Two strictly correlated electrons in a Gaussian dot with a power-law core

In the continuous plane, two electrons have a density ρ that is the sum of a part ∝ (1 + r²/4)⁻⁵, holding 1, and a part ∝ exp(−r²/4), holding 1. Pairs at distance d repel with w = exp(−d/5)/d. V is the least mean repulsion of any plan, a joint distribution of the two positions with density ρ.

Bounds on the repulsion are rounded outwards (lower ones down, upper ones up). Gaps come from the printed numbers.

The distance is at most r₁ + r₂, with equality on opposite sides of the centre. Its mean is therefore at most ∫rρ ≈ 1·0.9817 + 1·1.772 ≈ 2.754, and as w is falling and convex, V ≥ w(∫rρ) ≥ 0.209. Convexity also makes it best to match small radii with large ones, since swapping partners brings two distances closer together whenever one pair has both larger radii. With N(r) the mean number within r, the optimal plan has N(r₁) = t and N(r₂) = 2 − t, for t uniform in (0, 1). The two radii meet at r = 1.19.

To bound its energy, cut t into K equal slices. Since w is convex, a pair's mean repulsion in a slice is at least w at its mean distance (Jensen), and at most the chord of w there, drawn across all distances that the positions' ranges allow (w at the least, if they are unbounded). For K = 5, with the chords from unrounded radii:
t | inner radius | outer radius | mean distance | repulsion ≥ | ≤
0 to 0.2 | 0 to 0.418 | 2.61 to ∞ | 0.2737 + 3.238 | 0.141 | 0.227
0.2 to 0.4 | 0.418 to 0.621 | 2.06 to 2.61 | 0.5229 + 2.314 | 0.199 | 0.206
0.4 to 0.6 | 0.621 to 0.804 | 1.70 to 2.06 | 0.713 + 1.87 | 0.230 | 0.236
0.6 to 0.8 | 0.804 to 0.989 | 1.42 to 1.70 | 0.896 + 1.55 | 0.250 | 0.254
0.8 to 1 | 0.989 to 1.19 | 1.19 to 1.42 | 1.09 + 1.30 | 0.259 | 0.264

Averaging over the slices, with the last upper bound standing for V in gap/V:
K | V ≥ | V ≤ | gap/V | time
1 | 0.209 | 0.663 | 209% | <0.01 s
2 | 0.213 | 0.322 | 50% | <0.01 s
5 | 0.2158 | 0.2374 | 9.9% | 0.01 s
20 | 0.21708 | 0.21928 | 1.0% | 0.04 s
100 | 0.217206 | 0.217416 | 0.097% | 0.1 s
500 | 0.2172196 | 0.2172455 | 0.012% | 0.8 s

The dual certificate is the Kantorovich potential u, with u′(r) = w′(r + f), where f is the partner's radius, and u(∞) = 0. Then u(r₁) + u(r₂) − w(d) is greatest on the plan, where it equals 0.526, so V = ∫ρu − 0.526. Uncertified values:
r | N(r) | f | w(r + f) | u(r) | u(f)
0.09 | 0.010 | 4.33 | 0.093 | 0.524 | 0.096
0.2 | 0.049 | 3.52 | 0.128 | 0.518 | 0.136
0.36 | 0.152 | 2.81 | 0.167 | 0.507 | 0.187
0.52 | 0.296 | 2.314 | 0.200 | 0.491 | 0.236
0.67 | 0.453 | 1.96 | 0.225 | 0.473 | 0.279
0.8 | 0.596 | 1.706 | 0.242 | 0.455 | 0.313
0.94 | 0.748 | 1.486 | 0.254 | 0.434 | 0.346
1.1 | 0.914 | 1.284 | 0.260 | 0.408 | 0.379
1.2 | 1.010 | 1.18 | 0.261 | 0.392 | 0.396
1.6 | 1.334 | 0.864 | 0.248 | 0.329 | 0.445
2.1 | 1.617 | 0.605 | 0.215 | 0.261 | 0.481
2.8 | 1.846 | 0.363 | 0.168 | 0.188 | 0.506